26 + 7 + 3 unequal charges on the sphere S⁴ with the Coulomb repulsion 1/r

36 classical particles lie on the unit sphere in ℝ⁵: 26 of kind A with charge q = 1, 7 of kind B with charge q = 2 and 3 of kind C with charge q = 6. A pair at chord distance r has the energy qq′ times 1/r. Enclose the lowest total energy E₀.

Bounds are rounded outwards (lower ones down, upper ones up). Unless stated otherwise, gaps come from the printed bounds, and shares of the gap are rounded so that they add up.

With t = x·y = 1 − r²/2, two unit charges have f(t) = 1/(2 − 2t)^(1/2). The zonal polynomials of S⁴ are P₁ = t, P₂ = (5t² − 1)/4, P₃ = (7t³ − 3t)/4, P₄ = (21t⁴ − 14t² + 1)/8, … By the addition theorem, Σ_ij z_i z_j P_k(t_ij) ≥ 0 for any weights z.

First take z = q. Then any h = Σ c_k P_k ≤ f with c₁, c₂, … ≥ 0 gives E₀ ≥ [3364c₀ − 162h(1)]/2, as Σq = 58 and Σq² = 162. That is the Delsarte–Yudin problem for M = 1682/81 ≈ 20.765 equal particles. If their low multipoles vanished, a particle's partners would have Σ t^j = M⟨t^j⟩ − 1, with the uniform average ⟨t^j⟩, that is −1, 3.1531, −1, 0.7799, −1, … The best h of degree m touches f at the nodes t of their Gauss or Radau rule, with weights w, and proves 81 Σ w f. The table uses the unrounded t and w.
m | t (w) | f(t) | lower bound
1 | −0.051 (19.77) | 0.6899 | 1104.4
2 | −1 (2.93), 0.115 (16.83) | 0.5000, 0.7515 | 1143.4
3 | −0.541 (7.81), 0.270 (11.95) | 0.5697, 0.8274 | 1161.6
4 | −1 (0.14), −0.520 (7.87), 0.275 (11.76) | 0.5000, 0.5736, 0.8303 | 1161.9

A single h touches f at the same t for all pairs, whatever their charges. Instead give pairs of the kinds a and b their own h_ab = c_ab + Σ G_k[a, b] P_k ≤ f. If the matrices G_k are positive semidefinite, each multipole term T_k = ½ Σ_ij q_i q_j G_k[a_i, a_j] P_k(t_ij) is nonnegative, and E is a constant plus Σ_pairs qq′(f − h_ab) + Σ T_k. A certificate of degree 3, checked in interval arithmetic, is
h_AA = 0.76919 + 0.4757 P₁ + 0.3021 P₂ + 0.1727 P₃
h_AB = 0.76867 + 0.4626 P₁ + 0.2831 P₂ + 0.142 P₃
h_AC = 0.76099 + 0.4193 P₁ + 0.2188 P₂ + 0.0786 P₃
h_BB = 0.76719 + 0.4499 P₁ + 0.2655 P₂ + 0.117 P₃
h_BC = 0.75799 + 0.4078 P₁ + 0.2052 P₂ + 0.0647 P₃
h_CC = 0.74616 + 0.3697 P₁ + 0.1586 P₂ + 0.0358 P₃
The G_k pass an exact positivity test, with determinants 1.1×10⁻⁹, 2.9×10⁻¹⁰, 2.4×10⁻¹⁰. The constant is qq′c_ab for each pair, less ½q² Σ_k G_k[a, a] for each particle:
E₀ ≥ 325 × 0.76919 + 364 × 0.76867 + 468 × 0.76099 + 84 × 0.76719 + 252 × 0.75799 + 108 × 0.74616 − 13 × 0.9505 − 14 × 0.8324 − 54 × 0.5641 = 1167.49717.

Semidefinite programs give the best certificates. The middle columns are the dual optimum's nearest shell with at least 0.05 partners, as t (partners), and are uncertified.
degree | A around A | A around B | A around C | B around B | B around C | C around C | lower bound | seconds
1 | 0.012 (25) | −0.005 (26) | −0.079 (26) | −0.023 (6) | −0.098 (7) | −0.178 (2) | 1105.7 | 0.1
2 | 0.216 (21.79) | 0.187 (21.92) | 0.064 (20.59) | 0.158 (4.32) | 0.03 (6.78) | −0.114 (2) | 1145.9 | 0.2
3 | 0.453 (13.67) | 0.396 (10.59) | 0.154 (21.01) | 0.338 (5.47) | 0.099 (5.27) | −0.126 (1.05) | 1167.55 | 0.2
4 | 0.515 (10.92) | 0.434 (9.9) | 0.194 (18.65) | 0.352 (5.56) | 0.127 (3.74) | −0.105 (2) | 1171.28 | 0.3
6 | 0.547 (9.97) | 0.46 (10.01) | 0.241 (11.15) | 0.363 (2.31) | 0.148 (6.45) | −0.059 (2) | 1173.052 | 0.4
10 | 0.548 (9.96) | 0.46 (10.01) | 0.241 (11.14) | 0.363 (2.31) | 0.148 (6.45) | −0.059 (2) | 1173.052 | 0.7
18 | 0.548 (9.97) | 0.46 (10.01) | 0.24 (11.14) | 0.363 (2.32) | 0.148 (6.45) | −0.059 (2) | 1173.052 | 1.3

The best of 800 numerical descents has its nearest pairs in these ranges (up to four in a row).
pairs | t (partners) | energy of all such pairs
A around A | 0.66 to 0.13 (11.31), 0.07 to −0.51 (11.38), −0.61 (0.23), −0.67 to −0.82 (2) | 261.2293
A around B | 0.6 to 0.36 (8.43), 0.26 to 0.22 (0.57), 0.11 (0.57), 0.04 (1) | 269.8955
A around C | 0.31 to 0.22 (11), 0.13 (2), −0.22 (1), −0.3 to −0.32 (2) | 325.1810
B around B | 0.42 to 0.4 (1.71), 0.32 to 0.3 (2), −0.15 (0.29), −0.33 to −0.4 (0.86) | 64.6521
B around C | 0.2 to 0.13 (5), −0.53 (1), −0.72 (1) | 178.7832
C around C | −0.07 (2) | 73.9951
So 1173.052 ≤ E₀ ≤ 1173.737. Relative to the correlation energy (the 107.1 saved over random positions), the gap is 11% with a single h of degree 4, and with matrices 64% at degree 1, 26% at 2, 5.8% at 3, 2.3% at 4, 0.64% at 6, 0.64% at 10 and 0.64% at 18.

From unrounded values, the last gap comes from f − h on AA pairs (27%), f − h on AB pairs (20%), f − h on AC pairs (16%), T₆ (15%) and other terms, each no larger (22% in all). In the degree-18 certificate, the top eigenvectors of G₁, G₂, …, times the charges, weight a C 5.07, 3.7, 1.9, −0.01, −1.4, −1.72 times as much as an A, against the charge ratio 6.